A sum of squares for an interacting p-wave superconductor on a star with three arms

The c are fermion operators, and n = c†c. The number of particles is free. Enclose the lowest eigenvalue E₀ of
  (a) H = −4n₁ − 4n₂ − 4n₃ − 4n₄ + 2n₁n₂ + 2n₁n₃ + 2n₁n₄ + (c₂c₁ + c₃c₁ + c₄c₁ − c†₁c₂ − c†₁c₃ − c†₁c₄ + h.c.)
  (b) H = −3n₁ − 3n₂ − 3n₃ − 3n₄ + 4n₁n₂ + 4n₁n₃ + 4n₁n₄ + (c₂c₁ + c₃c₁ + c₄c₁ − c†₁c₂ − c†₁c₃ − c†₁c₄ + h.c.)

Bounds are rounded outwards (lower ones down, upper ones up). Unless stated otherwise, percentages come from the rounded numbers as printed.

(a) The aim is to write the energy as a constant plus squares A†A, whose means cannot be negative. H is unchanged by complex conjugation and the site permutations (2 3 4) and (2 3). Average the ground state over the group that these generate, and write ≃ between operators that then have equal means. Then H ≃ −4n₁ − 12n₂ + 6c₂c₁ − 6c†₁c₂ + 6n₁n₂. Take
  A₁ = 3c†₁ + 8c†₄ − n₂c†₁
    A₁†A₁ = 73 − 9n₁ − 5n₂ − 64n₄ + 5n₁n₂ − (24c†₁c₄ − 8n₂c†₁c₄ + h.c.) ≃ 73 − 9n₁ − 69n₂ − 48c†₁c₂ + 5n₁n₂ + 16n₂c†₁c₃
  A₂ = 3c₄ − 9c†₂ − 3n₁c₄ + 6n₁c†₂ − 8n₂c₁
    A₂†A₂ = 81 − 72n₁ − 81n₂ + 9n₄ + 136n₁n₂ − 9n₁n₄ + (72c₂c₁ + 27c₄c₂ − 27n₁c₄c₂ − 24n₂c†₁c₄ + h.c.) ≃ 81 − 72n₁ − 72n₂ + 144c₂c₁ + 127n₁n₂ − 48n₂c†₁c₃
Let W = 3A₁†A₁ + A₂†A₂, and compare it with the energy term by term:
operator | coefficient in W | in 24H
c†₁c₂ | 3·(−48) = −144 | −144
c₂c₁ | 144 | 144
n₁n₂ | 3·5 + 127 = 142 | 144
n₁ | 3·(−9) − 72 = −99 | −96
n₂ | 3·(−69) − 72 = −279 | −288
n₂c†₁c₃ | 3·16 − 48 = 0 | 0
1 | 3·73 + 81 = 300 | 0
So 24H ≃ W − 300 + 3n₁ − 9n₂ + 2n₁n₂. As ⟨W⟩ ≥ 0 and products of n's have means in [0, 1] and the other terms in [−½, ½], E₀ ≥ (−300 − 9)/24 = −103/8 = −12.875.

For an upper bound, take the state (unnormalized; a ket lists its sites' occupations, and its own creation operators stand in the order of those sites):
  |1110⟩ − |1101⟩ + |1011⟩ + 5|0111⟩ on sites 1, 2, 3 and 4, with ⟨c†₁c₂⟩ = ⟨c†₁c₃⟩ = ⟨c†₁c₄⟩ = 5/28, ⟨c₂c₁⟩ = ⟨c₃c₁⟩ = ⟨c₄c₁⟩ = 0, ⟨n₁n₂⟩ = ⟨n₁n₃⟩ = ⟨n₁n₄⟩ = 1/14, ⟨n₁⟩ = 3/28, ⟨n₂⟩ = ⟨n₃⟩ = ⟨n₄⟩ = 27/28
This gives −6·(5/28) = −15/14 from the hopping, 0 from the pairing, 6·(1/14) = 3/7 from the interaction and −4·(3/28) − 12·(27/28) = −12 from the site terms. So ⟨H⟩ = −177/14 ≤ −12.6428.

Hence −12.875 ≤ E₀ ≤ −12.6428, a gap of 22% of the energy that the trial state gains by hopping and pairing (1.071). Numerically (uncertified) E₀ ≈ −12.6458, so the lower bound has 99% of the slack. Of the unrounded lower bound's slack in the ground state, in shares rounded to add up, the squares in turn hold 4%, 80%, and the leftover terms 16%.

(b) Average as before. Then H ≃ −3n₁ − 9n₂ + 6c₂c₁ − 6c†₁c₂ + 12n₁n₂. Take
  A₁ = 6c₁ − c₂ − c₃ − c₄ + 3c†₄ + n₁c₂ + n₁c₃ + n₁c₄ − 3n₁c†₄
    A₁†A₁ = 9 + 27n₁ + n₂ + n₃ − 8n₄ − n₁n₂ − n₁n₃ + 8n₁n₄ + (18c₄c₁ − 3c₄c₂ − 3c₄c₃ − 6c†₁c₂ − 6c†₁c₃ − 6c†₁c₄ + c†₂c₃ + c†₂c₄ + c†₃c₄ + 3n₁c₄c₂ + 3n₁c₄c₃ − n₁c†₂c₃ − n₁c†₂c₄ − n₁c†₃c₄ + h.c.) ≃ 9 + 27n₁ − 6n₂ + 36c₂c₁ − 36c†₁c₂ + 6c†₂c₃ + 6n₁n₂ − 6n₁c†₂c₃
  A₂ = 15c†₁c†₂ + c†₁c†₄ (a Q condition, as squares of pairs c†c† are called)
    A₂†A₂ = 226 − 226n₁ − 225n₂ − n₄ + 225n₁n₂ + n₁n₄ − (15c†₂c₄ − 15n₁c†₂c₄ + h.c.) ≃ 226 − 226n₁ − 226n₂ − 30c†₂c₃ + 226n₁n₂ + 30n₁c†₂c₃
Let W = 5A₁†A₁ + A₂†A₂:
operator | in W | in 30H
c†₁c₂ | 5·(−36) = −180 | −180
c₂c₁ | 5·36 = 180 | 180
n₁n₂ | 5·6 + 226 = 256 | 360
n₁ | 5·27 − 226 = −91 | −90
n₂ | 5·(−6) − 226 = −256 | −270
c†₂c₃ | 5·6 − 30 = 0 | 0
n₁c†₂c₃ | 5·(−6) + 30 = 0 | 0
1 | 5·9 + 226 = 271 | 0
So 30H ≃ W − 271 + n₁ − 14n₂ + 104n₁n₂. Thus E₀ ≥ (−271 − 14)/30 = −19/2 = −9.5.

For an upper bound, take the state:
  |1110⟩ − |1101⟩ + |1011⟩ + 7|0111⟩ on sites 1, 2, 3 and 4, with ⟨c†₁c₂⟩ = ⟨c†₁c₃⟩ = ⟨c†₁c₄⟩ = 7/52, ⟨c₂c₁⟩ = ⟨c₃c₁⟩ = ⟨c₄c₁⟩ = 0, ⟨n₁n₂⟩ = ⟨n₁n₃⟩ = ⟨n₁n₄⟩ = 1/26, ⟨n₁⟩ = 3/52, ⟨n₂⟩ = ⟨n₃⟩ = ⟨n₄⟩ = 51/52
This gives −6·(7/52) = −21/26 from the hopping, 0 from the pairing, 12·(1/26) = 6/13 from the interaction and −3·(3/52) − 9·(51/52) = −9 from the site terms. So ⟨H⟩ = −243/26 ≤ −9.3461.

Hence −9.5 ≤ E₀ ≤ −9.3461, a gap of 19% of the energy that the trial state gains by hopping and pairing (0.808). Numerically E₀ ≈ −9.3589, so the lower bound has 92% of the slack. The squares hold 27%, 0%, and the leftover terms 73%.